Weighted clusters for the spin-1/2 XXZ model on the trellis lattice, J = (1, 1, 1), Δ = −0.25

Spins 1/2 sit on the infinite trellis lattice (3³.4²). Its 2D cell has two sites (A1, A2), and A1(1,0) is A1 shifted by (1,0) cells. Each cell's five bonds form three symmetry classes:
class 1, J₁ = 1: A1–A1(1,0), A2–A2(1,0) (making chains)
class 2, J₂ = 1: A1–A2, A1–A2(1,0) (making chains)
class 3, J₃ = 1: A1–A2(0,1) (making dimers)
H = Σ J (SˣᵢSˣⱼ + SʸᵢSʸⱼ + Δ SᶻᵢSᶻⱼ) counts each bond once, with Δ = −0.25 and ħ = 1. Bound the ground-state energy per site, e.

Bounds are rounded outwards (lower ones down, upper ones up). Unless stated otherwise, gaps and percentages come from the printed numbers.

Let t₁, t₂, t₃ be the means of ⟨SˣSˣ + SʸSʸ⟩ over each class and z₁, z₂, z₃ those of ⟨SᶻSᶻ⟩ over each class. Then e = t₁ + t₂ + 0.5 t₃ − 0.25 z₁ − 0.25 z₂ − 0.125 z₃. One bond splits by its total Sᶻ, with levels −0.4375, 0.5625, −0.0625. Term by term, e ≥ −(5/2) × 0.4375 > −1.0938.

Any state bounds e from above. These repeat a unit along the given cell vectors, perhaps with commuting or disjoint gates on top, so that interval arithmetic can evaluate them on the infinite lattice.
optimized unit | repeated by | e ≤
ten unentangled spins | (3,−1) (2,1) | −0.4045
ten spins with 25 commuting gates exp(−iθSᶻSᶻ), one a bond, in local axes | (3,−1) (2,1) | −0.4204
one 14-site cluster | (3,−1) (1,2) | −0.4172
one 10-site cluster joined by two 4-site and one 2-site gate | (3,−1) (2,1) | −0.4238

For Anderson's cluster bound, spread one cell's total couplings, 2 for t₁, 2 for t₂, 1 for t₃, −0.5 for z₁, −0.5 for z₂ and −0.25 for z₃, over the matching terms in a cluster, to make an operator W. Averaged over its symmetry copies, ⟨W⟩ = 2e in the ground state, so e ≥ λ/2 for its lowest eigenvalue λ. The weights can be tuned, and other terms added with weights that cancel over equivalent places, since neither changes that average. These are six of 50 clusters tried with tuned weights, each the best trade-off of bound and simplicity in its size range, except V, picked as a weaker contrast:
I, A1 with its five neighbours: A1, A2(0,1), A2, A2(1,0), A1(1,0), A1(−1,0)
II, A1 with its five neighbours and two further sites: A1, A2(0,1), A2, A2(1,0), A1(1,0), A1(−1,0), A2(1,1), A2(−1,1)
III, A1 with its five neighbours and four further sites: A1, A2(0,1), A2, A2(1,0), A1(1,0), A1(−1,0), A2(1,1), A2(−1,1), A1(2,0), A1(−2,0)
IV, A1 with its five neighbours and six further sites: A1, A2(0,1), A2, A2(1,0), A1(1,0), A1(−1,0), A2(1,1), A2(−1,1), A2(−1,0), A2(2,0), A1(2,0), A1(−2,0)
V, a class-3 bond with four of its eight neighbours and six further sites: A1, A2(0,1), A2, A1(0,1), A2(1,0), A1(−1,1), A1(0,−1), A1(1,−1), A2(0,2), A2(−1,2), A2(1,−1), A1(−1,2)
VI, a square with its ten neighbours: A1, A1(1,0), A2(1,1), A2(0,1), A1(0,1), A2(1,0), A2, A1(1,1), A1(−1,1), A2(2,0), A1(−1,0), A1(2,0), A2(−1,1), A2(2,1)

The table has certified lower bounds on e, with the number of free weights in brackets. The gap is from a row's best bound to the best trial state's energy, relative to that energy's magnitude, 0.4238.
cluster | sites | bonds by class | equal weights | tuned weights | added pair terms | added four-site terms | gap | seconds
I | 6 | 3+4+1 | −0.5213 | −0.4800 (4) | none free | −0.4799 (6) | 13% | 0.3
II | 8 | 5+4+3 | −0.5061 | −0.4636 (8) | −0.4616 (14) | −0.4585 (69) | 8.2% | 1
III | 10 | 7+4+3 | −0.4973 | −0.4564 (10) | −0.4545 (24) | not run | 7.2% | 0.8
IV | 12 | 9+8+3 | −0.4953 | −0.4517 (16) | −0.4503 (42) | not run | 6.3% | 4
V | 12 | 4+8+5 | −0.5313 | −0.5139 (6) | −0.5115 (14) | not run | 21% | 1
VI | 14 | 10+12+4 | −0.4859 | −0.4501 (10) | −0.4493 (24) | not run | 6.0% | 11
On VI, tuned weights close 58% of the gap from −0.4859 and added pair terms 1.3%. The 10 sites of III beat the 12 of V by 0.057.

Number the sites of VI from 1 to 14. Each row's terms share its weight evenly.
for | terms | equal weight | mean in a ground state of that W | tuned weight
t₁ | 1–2, 3–4 | 0.4 | −0.228 | 0.95
t₁ | 1–11, 2–12, 3–14, 4–13 | 0.8 | −0.214 | 0.96
t₁ | 5–8, 5–9, 6–7, 6–10 | 0.8 | −0.336 | 0.09
t₂ | 1–6, 2–6, 3–5, 4–5 | 2/3 | −0.057 | 0.98
t₂ | 1–7, 2–10, 3–8, 4–9 | 2/3 | 0.028 | 0.58
t₂ | 7–11, 8–14, 9–13, 10–12 | 2/3 | −0.181 | 0.44
t₃ | 1–4, 2–3 | 0.5 | −0.367 | 1.04
t₃ | 11–13, 12–14 | 0.5 | −0.373 | −0.04
z₁ | 1–2, 3–4 | −0.1 | −0.043 | −0.23
z₁ | 1–11, 2–12, 3–14, 4–13 | −0.2 | −0.041 | −0.23
z₁ | 5–8, 5–9, 6–7, 6–10 | −0.2 | −0.101 | −0.04
z₂ | 1–6, 2–6, 3–5, 4–5 | −1/6 | −0.006 | −0.25
z₂ | 1–7, 2–10, 3–8, 4–9 | −1/6 | 0.005 | −0.14
z₂ | 7–11, 8–14, 9–13, 10–12 | −1/6 | −0.035 | −0.11
z₃ | 1–4, 2–3 | −0.125 | −0.121 | −0.29
z₃ | 11–13, 12–14 | −0.125 | −0.127 | 0.04
Equal weights let t₂ be −0.181 on 7–11 but 0.028 on the equivalent 1–7. Tuning gives these two terms the weights 0.11 and 0.15, and both means become −0.052 in a mixture of the tuned W's lowest states. For total Sᶻ = 0, 1, 2, 3, 4, W's lowest levels are −0.9001, −0.8983, −0.8936, −0.8866, −0.8687, and no other sector goes below the least of them. With these rounded weights, interval Cholesky factorization proves W ≥ −0.9002, so e ≥ −0.4501.

That optimum still tells apart operators that the lattice makes equivalent. Added terms equalize the sets (a), (b) and (c) in turn, each the best of up to four tried, using four of the 14 further free weights.
set | added terms | mean just before its turn | weight
(a) | SˣSˣ + SʸSʸ on 5–6 | −0.299 | 0.02
(a) | SˣSˣ + SʸSʸ on 7–9, 8–10 | −0.343 | −0.02
(b) | Sᶻ₁Sᶻ₅, Sᶻ₄Sᶻ₆, Sᶻ₂Sᶻ₅, Sᶻ₃Sᶻ₆ | −0.005 | 0.03
(b) | Sᶻ₂Sᶻ₈, Sᶻ₃Sᶻ₁₀, Sᶻ₄Sᶻ₇, Sᶻ₁Sᶻ₉ | −0.004 | 0.02
(b) | Sᶻ₈Sᶻ₁₂, Sᶻ₁₀Sᶻ₁₄, Sᶻ₉Sᶻ₁₁, Sᶻ₇Sᶻ₁₃ | −0.017 | −0.05
(c) | SˣSˣ + SʸSʸ on 1–10, 2–7, 3–9, 4–8 | 0.123 | −0.04
(c) | SˣSˣ + SʸSʸ on 5–13, 5–14, 6–11, 6–12 | 0.133 | 0.04
The 16 earlier weights are now 0.93, 0.95, 0.12, 0.96, 0.58, 0.46, 1, 0, −0.23, −0.22, −0.05, −0.21, −0.14, −0.15, −0.26, 0.01. With this rounding, W ≥ −0.8992, so e ≥ −0.4496, a gain of 0.0005. With unrounded weights, the three steps bring 49%, 29% and 22% of the gain. The table's −0.4493 comes from a separate certificate, with all 24 free weights tuned to seven decimals.

The best lower bound is the table's entry for VI with added pair terms, whose certificate isn't printed. So −0.4493 ≤ e ≤ −0.4238, which is 0.0193 to 0.0448 below the unentangled state's −0.4045. Diagonalizing 14 sites with periods (3,−1) (1,2) gives an uncertified −0.4469.
uncertified mean | optimum of cluster VI | best trial state | difference × coefficient in e
t₁ | −0.2586 | −0.2182 | 0.0404
t₂ | −0.0528 | −0.0721 | −0.0193
t₃ | −0.3221 | −0.2953 | 0.0134
z₁ | −0.0483 | −0.0298 | −0.0046
z₂ | −0.0052 | −0.0025 | −0.0007
z₃ | −0.0787 | −0.0487 | −0.0038
The last column adds up to 0.0254, which differs from cluster VI's gap of 0.0255 owing to rounding.

Retuning cluster IV, without added terms, at other values of Δ gives these bounds, beside some of its uncertified means:
Δ | e ≥ | z₁ | z₂ | z₃
−0.85 | −0.5313 | 0.25 | 0.25 | 0.25
−0.65 | −0.4238 | −0.01 | 0.04 | −0.06
−0.45 | −0.4342 | −0.04 | 0.003 | −0.08
−0.05 | −0.4734 | −0.05 | −0.02 | −0.09
0.15 | −0.4986 | −0.06 | −0.02 | −0.10
0.55 | −0.5599 | −0.08 | −0.03 | −0.13
Used as a trial state at another Δ, the original ground state has energy e + (z₁ + z₂ + 0.5 z₃)(Δ + 0.25), which can't be below that row's bound. Since e ≤ −0.4238, Δ = 0.55 gives z₁ + z₂ + 0.5 z₃ ≥ (−0.5599 + 0.4238)/0.8 ≥ −0.171 and Δ = −0.65 gives z₁ + z₂ + 0.5 z₃ ≤ (−0.4238 + 0.4238)/(−0.4) ≤ 0.000.